The occupation of 9ag in 1,4-dioxane from density matrices under an energy cap

1,4-Dioxane, C₄H₈O₂, has the SMILES C1COCCO1, whose order numbers its heavy atoms. The conformer taken has these (x, y, z) in Å and their images under x → −x and (y, z) → (−y, −z): C1 (−1.17, −0.22, −0.73), O3 (0, −0.25, 1.39), H on C1 (−2.03, 0.20, −1.27), H on C1 (−1.22, −1.32, −0.78). Ĥ is the Coulomb Hamiltonian of 6 electrons (42 more are frozen) in 8 orbitals: 7bu² 7ag² 8ag² of Hartree–Fock (RHF) in cc-pVDZ, and the span of their 5 most occupied MP2 natural virtuals. Its rounded integrals define a finite-basis problem, not the continuum one. Energies are in mEh, with totals counted from E(RHF) = −305.844 Eh. The Fock levels are 7bu −456, 7ag −453 (33% on H), 8ag −391, 9ag 786, 8bu 884, 10ag 999, 9bu 1007 and 10bu 1248. Percentages are uncertified weights of orbitals on atoms (all H together) and, below, of vectors in excitations i → a of the RHF determinant (only the largest are listed).

ψ is the lowest of 600 ¹Ag states (in C₂h), and A is the occupation of 9ag, the number of electrons in that orbital. Operators are projected on these states. Enclose ⟨A⟩ in ψ by semidefinite programs over the 580 elements of the one- and two-electron density matrices, given the electron number N, the spin S and an upper bound U on the energy. Bounds are rounded outwards. Widths are taken from the printed bounds; other table entries, intermediate steps and diagnostics use unrounded values.

The one-electron matrix of A has the rounded eigenvalues 0 (×7), 1. Filling the unrounded ones from either end with 3 pairs gives A₋ = 0 ≤ A ≤ A₊ = 2. Every state has ⟨O†O⟩ ≥ 0 for O ~ aa (D), a†a† (Q) and a†a (G), and ⟨O†O + OO†⟩ ≥ 0 for aaa (T1) and a†aa (T2). For O ~ a†a that keep its spin and spatial symmetry, the eigenstate ψ also obeys 12 Brillouin equations ⟨[Ĥ, O]⟩ = 0 (B) and, being the lowest, stability, ⟨[O†, [Ĥ, O]]⟩ ≥ 0 (St). So ⟨A⟩ lies between the extremes of A over all density matrices that pass these tests and have ⟨Ĥ⟩ ≤ U; no gap is needed. With U = −24.37, from full CI, verified dual solutions give these intervals, whose widths are in units of 0.00400, the distance from RHF's 0 to the uncertified true 0.00400:
conditions | largest block | seconds | energy ≥ | ⟨A⟩ | width
D and occupations ≤ 2 | 20 | 0.31 | −907 | [A₋, 1.45] | 360
DQ | 20 | 0.38 | −81 | [A₋, 0.13] | 32
DQG | 32 | 0.88 | −25.7 | [0.0014, 0.0095] | 2.0
DQG + B | 32 | 1.1 | −25.7 | [0.0015, 0.0094] | 2.0
DQG + T1 + T2 | 256 | 31 | −24.389 | [0.00359, 0.00447] | 0.22
DQG + T1 + T2 + B | 256 | 29 | −24.389 | [0.00360, 0.00446] | 0.21

B removes under 3% of the DQG width. It cannot raise the energy bound, since the relaxed set is closed under orbital rotations. T1 and T2 take the distance from that bound to U from 1.33 to 0.019, for which a square-root law predicts a width of 0.0081×√(0.019/1.33) ≈ 0.00097; it is 0.00088. Keeping occupations between 0 and 2, DQG + B gives [0.000, 0.023] without D, [0.0014, 0.0100] without Q and [A₋, 0.13] without G.

On states of this N and S, with the squares O†O sorted by O's spin, the DQG certificates read, with rounded multipliers, A − 0.0014 ⪰ 0.000822(U − Ĥ) + squares, whose mean in ψ includes 45% from singlet G, 36% from triplet D and 11% from triplet G; and 0.0095 − A ⪰ 0.00238(U − Ĥ) + squares, whose mean in ψ includes 43% from singlet G, 19% from singlet D and 16% from triplet D. DQG's extreme one-electron density matrices (uncertified) differ most in:
element | of A | at the minimum | in ψ | at the maximum
7ag–9ag | 0 | 0.004 | 0.010 | 0.020
8ag–9ag | 0 | 0.003 | 0.007 | 0.017
9ag | 1 | 0.001 | 0.004 | 0.009
7ag | 0 | 1.996 | 1.994 | 1.990
The minimum has |⟨[Ĥ, O]⟩| = 11 for the rotation of 7ag into 9ag, and a violated doublet T2 condition, led by a†(8bu) a(10ag) a(7bu). The maximum has |⟨[Ĥ, O]⟩| = 17 for the rotation of 7ag into 9ag, and a violated doublet T2 condition, led by a†(9bu) a(9ag) a(8ag).

Looser caps give these intervals, beside the extremes over genuine states under the same cap:
cap U | all ¹Ag states (uncertified) | DQG | DQG + B | DQG + B + St
none | – | [A₋, A₊] | [A₋, A₊] | [A₋, 2.00]
0 (RHF) | [0.000, 0.043] | [A₋, 0.047] | [A₋, 0.046] | [A₋, 0.046]
−24.1 (CISD) | [0.0025, 0.0059] | [0.0012, 0.0101] | [0.0013, 0.0100] | [0.0013, 0.0100]
−24.37 (full CI) | [0.00372, 0.00430] | [0.0014, 0.0095] | [0.0015, 0.0094] | [0.0015, 0.0094]